³²Si in the d5/2–s1/2–d3/2 shell model with a surface delta force

³²Si is modelled as six protons and ten neutrons outside an inert ¹⁶O core, in the finite basis of the orbits 0d5/2, 1s1/2 and 0d3/2 at ε = 0, 0.9 and 5.1 MeV. They interact only through the surface delta force −4πA δ(Ω₁₂), with all radial integrals set to 1 and A = 0.5 MeV for pairs of isospin 0 and 0.7 MeV for isospin 1. Bound the ground-state energy E, the lowest of 7,562 levels.

Bounds are rounded outwards (lower ones down, upper ones up). Gaps come from the printed numbers, and each set of other percentages is rounded to sum to 100%, counting any unlisted rest.

Diagonal elements of the interaction V, in MeV:
d5/2–d5/2, J = 0…5: −2.10, −0.81, −0.48, −0.46, −0.20, −0.71
d5/2–s1/2, J = 2, 3: −0.40, −1.00 (T = 0) and −0.84, 0 (T = 1)
d5/2–d3/2, J = 1…4: −1.80, −0.71, −0.37, −0.71 (T = 0) and 0, −0.24, 0, −0.80 (T = 1)
s1/2–s1/2, J = 0, 1: −0.70, −0.50
s1/2–d3/2, J = 1, 2: −1.00, −0.60 (T = 0) and 0, −0.56 (T = 1)
d3/2–d3/2, J = 0…3: −1.40, −0.60, −0.28, −0.60
Between J = 0 pairs in d5/2, s1/2, d3/2, V ≈ [−2.10, −1.21, −1.71; −1.21, −0.70, −0.99; −1.71, −0.99, −1.40].

Average over all determinants of protons (d5/2)⁶, neutrons (d5/2)⁶ (s1/2)² (d3/2)². Pair counts times means of the unrounded V, isospin 0 then 1, are 21·(−0.6429) + 45·(−0.4200) for d5/2–d5/2, 6·(−0.7500) + 18·(−0.3500) for d5/2–s1/2, 6·(−0.7500) + 18·(−0.3500) for d5/2–d3/2, 1·(−0.7000) for s1/2–s1/2, 4·(−0.3500) for s1/2–d3/2 and 1·(−0.4667) for d3/2–d3/2. With Σε = 12, this centroid gives E ≤ −44.56.

H is the sum over 120 pairs of V + (ε₁ + ε₂)/15, whose lowest eigenvalues, with their (J, T), are at least −3.975 (0, 1), −2.765 (1, 0), −2.193 (2, 1), −1.631 (3, 0), −1.430 (2, 0) and −1.300 (1, 0). So E ≥ 120·(−3.975) ≥ −477.00. By Yang's bound one pair state holds at most 16·10/(2·24) = 10/3 pairs, so filling the multiplets gives E ≥ 10·(−3.975) + 10·(−2.765) + 50·(−2.193) + (70/3)·(−1.631) + (50/3)·(−1.430) + 10·(−1.300) ≥ −251.94.

Minimizing ⟨H⟩ over two-body density matrices that obey necessary conditions gives a lower bound. Coupled to good angular momentum, the matrix has 63 entries, with ⟨T²⟩ ≥ 6. D, Q and G require ⟨O†O⟩ ≥ 0 for O = aa, a†a† and a†a, and T1 and T2 require ⟨O†O + OO†⟩ ≥ 0 for a†a†a† and a†a†a, in blocks labelled by the rank and isospin of O. Where a row's optimum clearly violates a block not yet imposed, one is named. The last row gives up isospin averaging, to fix exactly Z = 6 valence protons.
conditions | blocks, largest size | E ≥ | gap | violated eigenvalue | time
D | 10, 5 | −477.00 | 8966% | G(1, 0): −10 | 30 ms
DQ | 20, 5 | −134.38 | 1783% | G(1, 0): −3.0 | 50 ms
DG | 22, 8 | −55.47 | 129% | Q(0, 1): −0.13 | 80 ms
DQG | 32, 8 | −53.54 | 88% | T2(3/2, 1/2): −0.16 | 70 ms
+T1 | 45, 22 | −52.85 | 74% | T2(5/2, 1/2): −0.092 | 0.2 s
+T2 | 60, 66 | −51.34 | 42% | – | 1 s
+sharp Z | 64, 130 | −49.60 | 5.7% | – | 17 s
From above, Hartree–Fock (0.1 s) gives −46.56 and diagonalization (7,562 states, 0.8 s) gives −49.33. So −49.60 ≤ E ≤ −49.33 MeV, with the lower bound from the +sharp Z row, whose own certificate isn't printed. Gaps to that upper bound are shares of 4.77 MeV, the trial state's gain below the centroid.

In the trial state, the DQG certificate's squares make up its gap of 4.21 MeV (G 74%, Q 20%, D 6%). Of its 12 G blocks, these matter most. Listed, from unrounded values, are the lowest eigenvalue at the DQ optimum, the MeV lost if the block is dropped, its squares' value in the trial state, and the main transitions in its leading square.
block | eigenvalue | loss | value | transitions
(1, 0) | −2.99 | 10 | 0.24 | 66% d3/2→d5/2, 17% d5/2→d5/2, 7% s1/2→s1/2
(2, 0) | −2.19 | 2.5 | 0.98 | 56% d3/2→d5/2, 18% d3/2→s1/2, 7% s1/2→d3/2
(3, 0) | −2.99 | 1.9 | 0.43 | 28% d5/2→d5/2, 28% d3/2→d5/2, 28% s1/2→d5/2
(1, 1) | −0.66 | 0.34 | 0.79 | 58% d3/2→d5/2, 15% s1/2→s1/2, 12% d5/2→d5/2
(2, 1) | −0.48 | 0.078 | 0.60 | 30% s1/2→d5/2, 24% d3/2→s1/2, 16% d3/2→d5/2
(4, 0) | −2.07 | 0.0088 | 0.06 | 83% d3/2→d5/2, 16% d5/2→d3/2

The orbits' occupations (uncertified), and the number of pairs in the fullest J = 0 isotriplet, with I the total spin:
optimum | d5/2 | s1/2 | d3/2 | pairs | ⟨I²⟩
DQ | 9.08 | 2.91 | 4.01 | 28.77 | −248.2
DQG | 10.26 | 3.09 | 2.65 | 3.35 | 0.1
+T1 | 10.17 | 3.07 | 2.75 | 3.33 | 0.02
+T2 | 10.58 | 3.11 | 2.31 | 3.08 | 1.2
Hartree–Fock | 10.83 | 2.95 | 2.22 | 2.54 | 9.7
diagonalization | 10.68 | 2.92 | 2.41 | 3.07 | 0

With ⟨H⟩ ≤ −49.32 (just above the upper bound) added, the last rung proves that the lowest state has, on average, 10.08 to 11.15 nucleons in d5/2, 2.45 to 3.42 in s1/2 and 2.19 to 2.80 in d3/2. So d5/2 holds at least 0.85 fewer than the 12 of simple filling.